Local energies of the spin-(½, 1) Ising–Heisenberg bond-alternating chain with single-ion anisotropy and rhombic anisotropy

Each cell n ∈ ℤ has spins aₙ and bₙ of lengths ½ and 1 (ħ = 1), and

H = Σₙ [−aᶻₙbᶻₙ + 2 bₙ·aₙ₊₁ + (bᶻₙ)² − 0.1 [(bˣₙ)² − (bʸₙ)²]].

Bound the ground-state energy per cell, e, by Barta's inequality with Jastrow functions.

Bounds are rounded outwards (lower ones down, upper ones and ⟨H⟩ up). Gaps come from the printed bounds.

Turning every aₙ by π about z leaves no positive off-diagonal element. The ground state is then nonnegative, so for any ψ > 0, e is an average of the local energy Hψ/ψ per cell over configurations, and at least its minimum. For spins of length s and z component m, put ψ = φ Π √binomial(2s, s + m). A step from m to m ± 1 then contributes s ∓ m in place of a square root. A pattern lists the sites in the order a₁, b₁, a₂, … and repeats. In patterns, +, 0 and − are m = 1, 0 and −1.

For φ = 1 the local energy is 1.4 on ↑+, −1 on ↑0, −1.6 on ↑−, 0.2 on ↑+↑0, −1.8 on ↑+↓0 and −2.6 on ↑+↓−, and a search of all patterns finds nothing lower than −2.6.

For φ = Πₙ u^((bᶻₙ)²), lowering bᶻₙ and raising aᶻₙ₊₁ multiplies φ by u^(−2bᶻₙ + 1); lowering bᶻₙ twice, by 1 (with the values before the move).

pattern | local energy | at u = 5/3
↑+ | 1.4 | 1.4000
↑0 | −u | −1.6667
↑− | 0.4 − 2u⁻¹ | −0.8000
↑+↑0 | 0.7 − 0.5u | −0.1333
↑+↓0 | −0.3 − u⁻¹ − 0.5u | −1.7333
↑+↓− | −0.6 − 2u⁻¹ | −1.8000

Each piece of the local energy depends on at most two consecutive spins, so a configuration is a path through overlapping words, and the lowest is a cycle. The table shows a few, including the lowest from a search of them all, the pattern ↑+↓−, so e ≥ −1.8.

For φ = Πₙ u^(2 aᶻₙbᶻₙ) v^((bᶻₙ)²) w^(2 bᶻₙaᶻₙ₊₁), lowering bᶻₙ and raising aᶻₙ₊₁ multiplies φ by u^(−2aᶻₙ + 2bᶻₙ₊₁) v^(−2bᶻₙ + 1) w^(2bᶻₙ − 1); lowering bᶻₙ twice, by u^(−4aᶻₙ) w^(−4aᶻₙ₊₁).

pattern | local energy | at u = 19/17, v = 5/19, w = 4/21
↑+ | 1.5 − 0.1u⁻²w⁻² | −0.7065
↑0 | −uvw⁻¹ | −1.5441
↑− | 0.5 − 0.1u²w² − 2u³v⁻¹w | −1.5255
↑+↑0 | 0.75 − 0.05u⁻²w⁻² − 0.5u⁻¹vw⁻¹ | −0.9713
↑+↓− | −0.5 − 2u⁻³v⁻¹w − 0.1u⁻²w² | −1.5398
↑+↓0↓+ | 2/3 − (1/30)(u⁻²w² + u²w⁻²) − (2/3)u⁻¹v⁻¹w − (1/3)u³vw⁻¹ | −1.55663

With words of four spins, the search finds no cycle below the pattern ↑+↓0↓+, so e ≥ −1.5567.

A matrix-product state of bond dimension 8 gives e ≤ −1.45885. Each row below optimizes one factor for every product of z components of its type and of even degree. Distances count places in the order above. The factors printed above were simplified, so a row of the same type can do better. A gap is the distance to −1.45885 as a fraction of that bound's depth below the infinite-temperature energy of 2/3.

products | factors | e ≥ | gap | some lowest patterns | ⟨H⟩ in ψ | time
one site | 1 | −1.746 | 14% | ↓0, ↑+↓− | −0.184 | 0.01 s
pairs, distance ≤ 1 | 3 | −1.541 | 3.9% | ↑0, ↓+, ↓0 | −1.443 | 0.02 s
pairs, distance ≤ 2 | 5 | −1.474 | 0.71% | ↑+↓−, ↑0↑−, ↓+↓0 | −1.447 | 0.01 s
pairs, distance ≤ 3 | 7 | −1.4657 | 0.32% | ↑+↓−, ↑0↑−↑0↓−, ↑+↓0↓+↓−↑0↑− | −1.447 | 0.03 s
pairs, distance ≤ 4 | 9 | −1.46221 | 0.16% | ↑0, ↓0, ↑+↓− | −1.446 | 0.2 s
degree ≤ 4, distance ≤ 2 | 9 | −1.472 | 0.62% | ↓+, ↑+↓−, ↑0↑− | −1.4490 | 0.05 s
degree ≤ 4, distance ≤ 3 | 19 | −1.4629 | 0.19% | ↑+↓−, ↑+↓0↓+↓0, ↑0↑0↓0↓0 | −1.4489 | 0.3 s

So local energies and that state give −1.46221 ≤ e ≤ −1.45885. The lower bound comes from the optimized factors of the row “pairs, distance ≤ 4”, by a separate certificate that is not printed. For comparison, locally translation-invariant density matrices on six spins give e ≥ −1.45964 (0.3 s), a gap of 0.00079, which is 4.3 times narrower than the 0.00336 of local energies. Altogether, with those density matrices, −1.45964 ≤ e ≤ −1.45885.